Order of two Bloch levels at Γ in an orthorhombic lattice with space group Pcca

A particle in the infinite continuum has H = −∇² + V, with

V = −C₁ + 1.5 C₂ + C₃
C₁ = cos y
C₂ = cos x sin y sin z
C₃ = sin 2x sin 2y cos z

The coordinates are the phases bᵢ·r of the cell's reciprocal basis, so ∇² = ∂x² + 1.5∂y² + 2∂z², with energies in units of ħ²b₁²/2m. Reciprocal vectors G = (h, j, l) have integer entries, and |G|² = h² + 1.5j² + 2l².

At Bloch vector k = (0, 0, 0), sector A is even under (x, y, z) → (−x + π, y, z + π) and (x, −y, z + π), and odd under (x + π, y, −z). Sector B is even under (x, −y, z + π), and odd under (−x + π, y, z + π) and (x + π, y, −z). Bound their lowest levels, E_A and E_B, and Δ = E_B − E_A.

Bounds are rounded outwards (lower ones down, upper ones up), and each term in a sum's upper bound is rounded up. Percentages and bounds on Δ come from the printed numbers.

Term by term V ≥ −(1×1 + 1.5×1 + 1×1) = −3.5, and subdividing the cell proves V ≥ v = −2.

Sector A has symmetrized waves of kinetic energy 1, 2.5, 4.5, …, of which five are needed.

function | kinetic energy t | mean square
f₁ = sin x | 1 | 1/2
f₂ = sin x cos y | 2.5 | 1/4
f₃ = sin 2x sin y sin z | 7.5 | 1/8
f₄ = cos x sin 2y cos z | 9 | 1/8
f₅ = cos 3x sin 2y cos z | 17 | 1/8

C₁f₁ = f₂
C₂f₁ = (1/2) f₃
C₃f₁ = (1/2) f₄ − (1/2) f₅
Vf₁ = −f₂ + 0.75 f₃ + 0.5 f₄ − 0.5 f₅

So f₁ has energy θ = 1, and squared couplings (after normalization) w₂ = 1²/2 = 0.5, w₃ = 0.75²/4 = 0.140625, w₄ = 0.5²/4 = 0.0625 and w₅ = 0.5²/4 = 0.0625. W = V − v is nonnegative with mean 2 in f₁, so Cauchy–Schwarz gives W ≥ |Wf₁⟩⟨Wf₁|/⟨f₁, Wf₁⟩ (Aronszajn). This rank-one term lifts the lowest level of −∇² + v from −1 to at least E, for any E between that and the next level, 0.5, at which Σ w/(t + v − E) ≤ 2²/(E + 1) − 2. At E = 0.15 the left side is 0.5/0.35 + 0.140625/5.35 + 0.0625/6.85 + 0.0625/14.85 ≤ 1.429 + 0.027 + 0.010 + 0.005 = 1.471 and the right is at least 1.478, so E_A ≥ 0.15. V averages 0 in f₂, so f₁ + u f₂ has energy (1 − u + 1.25 u²)/(1 + 0.5 u²), and u = 0.56 gives E_A ≤ 0.72.

Sector B starts at t = 1, 2.5, 3.5, …, of which six are needed.

function | t | mean square
g₁ = cos x | 1 | 1/2
g₂ = cos x cos y | 2.5 | 1/4
g₃ = sin y sin z | 3.5 | 1/4
g₄ = cos 2x sin y sin z | 7.5 | 1/8
g₅ = sin x sin 2y cos z | 9 | 1/8
g₆ = sin 3x sin 2y cos z | 17 | 1/8

C₁g₁ = g₂
C₂g₁ = (1/2) g₃ + (1/2) g₄
C₃g₁ = (1/2) g₅ + (1/2) g₆
Vg₁ = −g₂ + 0.75 g₃ + 0.75 g₄ + 0.5 g₅ + 0.5 g₆

Here θ = 1, and w₂ = 1²/2 = 0.5, w₃ = 0.75²/2 = 0.28125, w₄ = 0.75²/4 = 0.140625, w₅ = 0.5²/4 = 0.0625 and w₆ = 0.5²/4 = 0.0625. Now W has mean 2, and E = 0.12 lies between −1 and 0.5. The sum is 0.5/0.38 + 0.28125/1.38 + 0.140625/5.38 + 0.0625/6.88 + 0.0625/14.88 ≤ 1.316 + 0.204 + 0.027 + 0.010 + 0.005 = 1.562, against 2²/1.12 − 2 ≥ 1.571, so E_B ≥ 0.12. V averages 0 in g₂, so g₁ + u g₂ has energy (1 − u + 1.25 u²)/(1 + 0.5 u²), and u = 0.56 gives E_B ≤ 0.72.

So far −0.6 ≤ Δ ≤ 0.57, which leaves the order open. Now let P project on a sector's n functions of least kinetic energy, listed above or not. Ritz's upper bound ignores the rest. Schur's lower bound keeps the couplings to them, but lowers V to −2 among them. Aronszajn's lowers W = V + 2 ≥ 0 to WP(PWP)⁻¹PW, and also bounds the second level, which Temple's inequality needs.

sector | n | Ritz (upper) | Schur | Aronszajn | Temple | (upper − best lower)/splitting | time
A | 1 | 1.00 | −0.02 | 0.15 | −0.41 | 964% | 4 ms
A | 3 | 0.719 | 0.669 | 0.671 | 0.568 | 54% | 4 ms
A | 9 | 0.6885 | 0.6818 | 0.6819 | 0.6458 | 7.5% | 4 ms
A | 20 | 0.6867 | 0.6821 | 0.6822 | 0.6536 | 5.1% | 6 ms
A | 44 | 0.6826417 | 0.6826343 | 0.6826344 | 0.6825212 | 0.0083% | 10 ms
A | 98 | 0.68263506 | 0.68263473 | 0.68263473 | 0.68262738 | 0.00037% | 25 ms
B | 1 | 1.00 | −0.08 | 0.12 | −9.79 | 998% | 4 ms
B | 3 | 0.634 | 0.581 | 0.584 | 0.455 | 57% | 4 ms
B | 7 | 0.608 | 0.591 | 0.591 | 0.534 | 19% | 4 ms
B | 16 | 0.5987 | 0.5939 | 0.5940 | 0.5646 | 5.3% | 5 ms
B | 36 | 0.59472 | 0.59441 | 0.59441 | 0.59138 | 0.35% | 8 ms
B | 80 | 0.59443720 | 0.59443643 | 0.59443644 | 0.59442122 | 0.00086% | 19 ms

Hence −0.08819862 ≤ Δ ≤ −0.08819753, and B is lower. Among all the levels at this k (uncertified), E_A is band 3 and E_B is band 2.

First-order perturbation theory gives Δ = 0, missing the splitting. Second order gives 1 − 0.5/1.5 − 0.140625/6.5 − 0.0625/8 − 0.0625/16 ≈ 0.633 for A, which is provably too low, by about 56% of |Δ|. For B it gives 1 − 0.5/1.5 − 0.28125/2.5 − 0.140625/6.5 − 0.0625/8 − 0.0625/16 ≈ 0.521, which is provably too low, by about 83% of |Δ|.

Against E_A ≈ 0.682635, at n = 9 the Ritz value, 0.688479, is 0.005844 too high and the Schur bound, 0.681845, is 0.000790 too low. The omitted part of the state has mean kinetic energy 15 and mean potential −0.4 (uncertified), where the bound assumes −2. Giving every omitted function the least of their kinetic energies, 9.5, makes the Schur bound 0.675903, which multiplies its error by 8.5. Using the floor −3.5 instead makes the Schur bound 0.680910, which multiplies its error by 2.2.